Cutting the Petersen graph into fragments: lower bounds in the attractive Hubbard model

The 10 sites have one orbital each, and the 15 bonds are 1–2–3–4–5, 1–5, 1–6, 2–7, 3–8, 4–9, 5–10, 6–8, 6–9, 7–9, 7–10 and 8–10. The Hamiltonian is H = −t Σ hᵢⱼ + U Σ nᵢ↑nᵢ↓, where hᵢⱼ = Σσ (c†ᵢσ cⱼσ + h.c.) hops along a bond. Here t = 1 and U = −4, so energies are in units of t.

We bound E₀, the lowest energy of this finite lattice model with 10 electrons, using interacting pieces of at most six sites.

Bounds are rounded outwards (lower ones down, upper ones up, after a tiny safety margin that can shift even round values). Gaps and percentages come from the printed numbers.

From above, the best determinant found gives −25.574 and a Lanczos vector of spin 0 over 63,504 determinants gives E₀ ≤ −27.544, with a hopping energy of −12.1. For a lower bound, put xᵢ = nᵢ − 1 and qᵢ = xᵢ²/2. Since Σxᵢ = 0, the on-site terms equal −4Σqᵢ, and any multiple μΣxᵢ can be subtracted. If H is cut into pieces, E₀ is at least the sum of their lowest eigenvalues, each taken over all electron numbers N and spins S (Anderson's bound).

Start with the pentagons and hexagons. Each term is shared equally among those of the 22 pieces that contain it. Here μ = −0.6. Like pieces share a row.

piece | how many | N, S | energy ≥
−0.125(h₁₂ + h₁₅ + h₂₃ + h₃₄ + h₄₅) − (1/3)(q₁ + q₂ + q₃ + q₄ + q₅) + 0.05(x₁ + x₂ + x₃ + x₄ + x₅) | 12 | 4, 0 | −1.289
−0.125(h₁₂ + h₁₆ + h₂₃ + h₃₄ + h₄₉ + h₆₉) − (1/3)(q₁ + q₂ + q₃ + q₄ + q₆ + q₉) + 0.05(x₁ + x₂ + x₃ + x₄ + x₆ + x₉) | 10 | 6, 0 | −1.592

So E₀ ≥ −12×1.289 − 10×1.592 = −31.388. The pieces' ground states disagree: ⟨h₁₂⟩ is 0.94 in {1, 2, 3, 4, 5} but 1.21 in {1, 2, 6, 7, 8, 10} (the symmetry-averaged trial state has 0.81), and ⟨q₁⟩ is 0.343 in {1, 2, 3, 4, 6, 9} but 0.392 in {1, 5, 6, 8, 10} (the trial state has 0.386). Moving a little of a term to the piece where it contributes the higher energy raises the sum.

The next table tunes the shares, then adds a free-electron piece that spans the whole graph (its minimum is −Σ|one-electron levels|), and then lets overlapping pieces trade terms Sᵢ·Sⱼ, xᵢxⱼ and longer hops that cancel in the sum. Each entry has its own tuned μ.

pieces | how many | sites in each | equal | tuned | free piece | trades | gap/hopping energy | seconds
bonds | 15 | 2 | −41.63 | −41.63 | −32.85 | −32.85 | 44% | 0.08
stars (a site and its neighbours) | 10 | 4 | −31.71 | −30.01 | −29.86 | −29.36 | 15% | 0.3
connected triples | 30 | 3 | −34.32 | −33.43 | −31.34 | −31.30 | 31% | 0.2
pentagons and hexagons | 22 | 5–6 | −31.24 | −30.63 | −30.27 | −29.57 | 17% | 6.5
connected sets of four | 70 | 4 | −34.00 | −30.01 | −29.86 | −29.36 | 15% | 0.6
bonds with all their neighbours | 15 | 6 | −31.48 | −29.62 | −29.45 | −28.24 | 5.8% | 5.6

For the bonds with all their neighbours, the three steps remove 47%, 4% and 31% of the equal shares' gap. The stars end above the pentagons and hexagons, although the latter have up to six sites.

Here is a whole certificate on the bonds with all their neighbours, with the shares from the column “trades” rounded. Here μ = −0.41. Copies are images under the symmetries of H. A piece's slack is its mean in the symmetry-averaged trial state less its bound.

piece | copies | N, S | energy ≥ | slack
−0.14(h₁₂ + h₂₇ + h₃₄ + h₃₈) + 0.07(h₁₃ + h₂₄ + h₂₈ + h₃₇) − 0.04(h₁₄ + h₁₈ + h₄₇ + h₇₈) + 0.03(h₁₇ + h₄₈) − 0.34h₂₃ − 0.02(q₁ + q₄ + q₇ + q₈) − (97/75)(q₂ + q₃) + 0.03(x₁ + x₄ + x₇ + x₈) + 0.12(x₂ + x₃) + 0.03(S₁·S₂ + S₂·S₇ + S₃·S₄ + S₃·S₈) + 0.05(S₁·S₃ + S₂·S₄ + S₂·S₈ + S₃·S₇) − 0.1(S₁·S₇ + S₄·S₈) − 0.12S₂·S₃ | 15 | 6, 0 | −1.823 | 0.048
−0.1(h₁₂ + h₁₅ + h₁₆ + h₂₃ + h₂₇ + h₃₄ + h₃₈ + h₄₅ + h₄₉ + h₅,₁₀ + h₆₈ + h₆₉ + h₇₉ + h₇,₁₀ + h₈,₁₀) − 0.09(h₁₃ + h₁₄ + h₁₇ + h₁₈ + h₁₉ + h₁,₁₀ + h₂₄ + h₂₅ + h₂₆ + h₂₈ + h₂₉ + h₂,₁₀ + h₃₅ + h₃₆ + h₃₇ + h₃₉ + h₃,₁₀ + h₄₆ + h₄₇ + h₄₈ + h₄,₁₀ + h₅₆ + h₅₇ + h₅₈ + h₅₉ + h₆₇ + h₆,₁₀ + h₇₈ + h₈₉ + h₉,₁₀) − 0.13(x₁ + x₂ + x₃ + x₄ + x₅ + x₆ + x₇ + x₈ + x₉ + x₁₀) | 1 | free | −1.301 | 0.380

So E₀ ≥ −15×1.823 − 1.301 = −28.646. The slacks of all copies add up to 1.100, which is this certificate's gap up to rounding, and 65% of that lies in the piece on {1, 2, 3, 4, 7, 8} and its images. The best entry in the table of all the cuts gives −28.24 ≤ E₀ ≤ −27.544.